A renormalized lower bound for a spin-½ chain with XX, XZ and ZX terms

Each site n ∈ ℤ has a spin ½, with Pauli matrices Xₙ, Yₙ, Zₙ, and

H = Σₙ [XₙXₙ₊₁ − 0.5 XₙZₙ₊₁ − 0.75 ZₙXₙ₊₁].

Bound the ground-state energy per site, e, by consistent marginals that a matrix-product tensor compresses.

Bounds are rounded outwards (lower ones down, upper ones up). Gaps come from the printed numbers.

Turning every second spin by π about y makes the summand −XₙXₙ₊₁ + 0.5 XₙZₙ₊₁ + 0.75 ZₙXₙ₊₁, and all below is in that frame. Take the matrix-product state with A(↑) = [[3, −1], [1, 0]] and A(↓) = [[5, 1], [−1, 0]]. On the entries 11, 12, 22 of a symmetric M, its transfer map M → ΣAMAᵀ is [[34, 4, 2], [−2, −2, 0], [2, 0, 0]], with leading eigenvalue 33.90. Contracting with the left and right fixed points [[0.944, 0.053], [0.053, 0.056]] and [[0.944, −0.053], [−0.053, 0.056]] (shown rounded) gives ⟨XₙXₙ₊₁⟩ = 0.78828, ⟨XₙZₙ₊₁⟩ = −0.42335 and ⟨ZₙXₙ₊₁⟩ = −0.42335, so e ≤ −1.3174. Bond dimension χ = 8 gives e ≤ −1.317796. The best product state found has −1.300391, which puts the correlation energy at about 0.017405. Gaps to −1.317796, in brackets below, are fractions of that.

Minimizing the energy over density matrices of a window whose left and right marginals agree gives e ≥ −1.601 on 2 sites (16×), −1.335 on 3 (99%), −1.335 on 4 (99%), −1.3198 on 5 (12%), −1.3198 on 6 (12%) and −1.31809 on 7 (1.7%), the last in 2 s.

Beyond six sites, keep only ω = (1⊗W⊗1)ρ(1⊗W⊗1)ᵀ, of side 4χ², where W sends the inner spins to the product of their matrices: ↑↑ → [[8, −3], [3, −1]], ↑↓ → [[16, 3], [5, 1]], ↓↑ → [[16, −5], [−3, 1]], ↓↓ → [[24, 5], [−5, −1]], and so on. If R and L multiply in one more spin's matrix on the right and on the left, the next length's ω′ ⪰ 0 has tr_right ω′ = (1⊗R)ω(1⊗R)ᵀ and tr_left ω′ = (L⊗1)ω(L⊗1)ᵀ. The true state meets all these conditions whatever the tensor, so each entry below is a lower bound on e. A column ends when it stalls, closes the gap or grows costly.

sites | side of ρ | the tensor above | a χ = 3 tensor with energy −1.317796 | a χ = 4 tensor with energy −1.317796
8 | 256 | −1.31809 (1.7%), 0.1 s | −1.31809 (1.7%), 0.5 s | −1.31809 (1.7%), 3 s
12 | 4096 | −1.31799 (1.1%), 0.3 s | −1.317810 (0.080%), 1 s | −1.317806 (0.057%), 14 s
16 | 65536 | −1.31799 (1.1%), 0.4 s | −1.317805 (0.052%), 2 s | −1.317800 (0.023%), 25 s
24 | 2²⁴ | not run | −1.317805 (0.052%), 4 s | −1.317800 (0.023%), 51 s

Compression leaves a gap of 0.000004 at best in this table, 74 times smaller than the 0.000294 of seven full sites. A random χ = 2 tensor gives −1.31816 (2.1%) on 12 sites. Altogether −1.317800 ≤ e ≤ −1.317796. The lower bound comes from the table's entry for 16 sites and χ = 4, and the upper from the state with χ = 8, by separate certificates that are not printed.

uncertified mean, in the turned frame | optimum on 16 sites, χ = 4 | a trial state of large χ
XₙXₙ₊₁ | 0.7796 | 0.7796
XₙZₙ₊₁ | −0.4306 | −0.4306
ZₙXₙ₊₁ | −0.4306 | −0.4306